The hyperfine ground state of a vacancy with 21 nuclei

A spin 1, S₁, has H = Σ A S₁·I (model values, MHz) with 6 × ¹⁴N (I = 1, A = 24), 3 × ¹¹B (I = 3/2, A = 10), 6 × ¹¹B (I = 3/2, A = 5), 3 × ¹⁴N (I = 1, A = 1) and 3 × ¹¹B (I = 3/2, A = −4). Bound the lowest energy E₀.

Bounds are rounded outwards (lower ones down, upper ones up), term by term in the sums for δ. Errors come from the printed bounds.

E₀ is at least the sum of the minima of H's parts, and for spins a ≤ b a dot product lies between −a(b+1) and ab. Nucleus by nucleus, E₀ ≥ −6×24×1×(1 + 1) − 3×10×1×(3/2 + 1) − 6×5×1×(3/2 + 1) − 3×1×1×(1 + 1) − 3×4×1×(3/2) = −462.

Call the groups' total spins S₂ to S₆. A star of bonds has no sign problem, so by Perron–Frobenius the ground state has each at its largest size, K = 6×1 = 6 for S₂, 3×3/2 = 9/2 for S₃, 6×3/2 = 9 for S₄, 3×1 = 3 for S₅ and 3×3/2 = 9/2 for S₆. Lieb–Mattis gives its total spin, S = |6 + 9/2 + 9 + 3 − 9/2 − 1| = 17. The collinear state gives E₀ ≤ −1×(24×6 + 10×9/2 + 5×9 + 1×3 + 4×9/2) = −255, and group by group E₀ ≥ −24×1×(6 + 1) − 10×1×(9/2 + 1) − 5×1×(9 + 1) − 1×1×(3 + 1) − 4×1×(9/2) = −295.

Slice the couplings into nested layers, each with one coupling to a sum of spins S(…):
  14 S₁·S₂ ≥ −14×1×(6 + 1) = −98
  5 S₁·S(2,3) ≥ −5×1×(21/2 + 1) = −57.5
  4 S₁·S(2,3,4) ≥ −4×1×(39/2 + 1) = −82
  S₁·S(2,3,4,5) ≥ −1×1×(45/2 + 1) = −23.5
  −4 S₁·S₆ ≥ −4×1×(9/2) = −18
So E₀ ≥ −279.

The negative couplings give at least −18, and the positive ones can be treated better. Split S₁ into 2 spins 1/2, and minimize each alone. For spin 1/2 and A > 0 the ground state has every group up and the central spin down, mixed with single flip-flops. Its energy is −ΣAK/2 − δ, where the secular equation reads δ = Σ A²K/(2ΣAK + 2δ − A). Here 2ΣAK = 474 and A²K = 24²×6 = 3456, 10²×9/2 = 450, 5²×9 = 225, 1²×3 = 3. The right side falls with δ, so upper and lower bounds alternate, starting from half the largest A:
  δ ≤ 12 gives δ ≥ 3456/474 + 450/488 + 225/493 + 3/497 ≥ 7.291 + 0.922 + 0.456 + 0.006 = 8.675
  δ ≥ 8.675 gives δ ≤ 3456/467.35 + 450/481.35 + 225/486.35 + 3/490.35 ≤ 7.395 + 0.935 + 0.463 + 0.007 = 8.8
  δ ≤ 8.8 gives δ ≥ 3456/467.6 + 450/481.6 + 225/486.6 + 3/490.6 ≥ 7.3909 + 0.9343 + 0.4623 + 0.0061 = 8.7936
  δ ≥ 8.7936 gives δ ≤ 3456/467.5872 + 450/481.5872 + 225/486.5872 + 3/490.5872 ≤ 7.3912 + 0.9345 + 0.4625 + 0.0062 = 8.7944
So E₀ ≥ −18 − 2×(474/4 + 8.7944) = −272.5888.

From above, couple spins of sizes a and b to c (a ⊗ b → c), step by step. In a coupled state Sᵢ acts as gᵢS(X) (projection theorem), with g = 1 at first. Joining X to Y adds the energy G times the product S(X)·S(Y), where G = Σ A gᵢgⱼ over the bonds between them:
  Align S(2,3) to 21/2: g = 3/7 for spin 9/2 and 4/7 for spin 6.
  S₁ with S(2,3), 1 ⊗ 21/2 → 19/2: product (99.75 − 2 − 120.75)/2 = −11.5, G = 24×(4/7) + 10×(3/7) = 18, energy −207; g scales by (2 − 11.5)/99.75 = −2/21 and 23/21.
  S(1,2,3) with S₄, 19/2 ⊗ 9 → 37/2: product (360.75 − 99.75 − 90)/2 = 85.5, G = 5×(−2/21) = −10/21, energy −285/7; g scales by (99.75 + 85.5)/360.75 = 19/37 and 18/37.
  S(1,2,3,4) with S₆, 37/2 ⊗ 9/2 → 14: product (210 − 360.75 − 24.75)/2 = −87.75, G = −4×(−38/777) = 152/777, energy −4446/259; g scales by (360.75 − 87.75)/210 = 13/10 and −3/10.
  S(1,2,3,4,6) with S₅, 14 ⊗ 3 → 17: product (306 − 210 − 12)/2 = 42, G = 1×(−247/3885) = −247/3885, energy −494/185.
So E₀ ≤ −207 − 285/7 − 4446/259 − 494/185 < −267.55, with S = 17.

Diagonalizing 2949 states certifies −272.08 ≤ E₀ ≤ −272.07 MHz. Measured from the upper end, and relative to the 17.07 that it gains below the collinear state, the errors are 1113% for nuclei, 134% for groups, 41% for layers, 3.0% for δ and 26% for the coupled state. At total Sᶻ = 17, ⟨Sᶻ⟩ ≈ −0.914 for S₁, 5.821 for S₂, 4.421 for S₃, 8.901 for S₄, 2.995 for S₅ and −4.224 for S₆.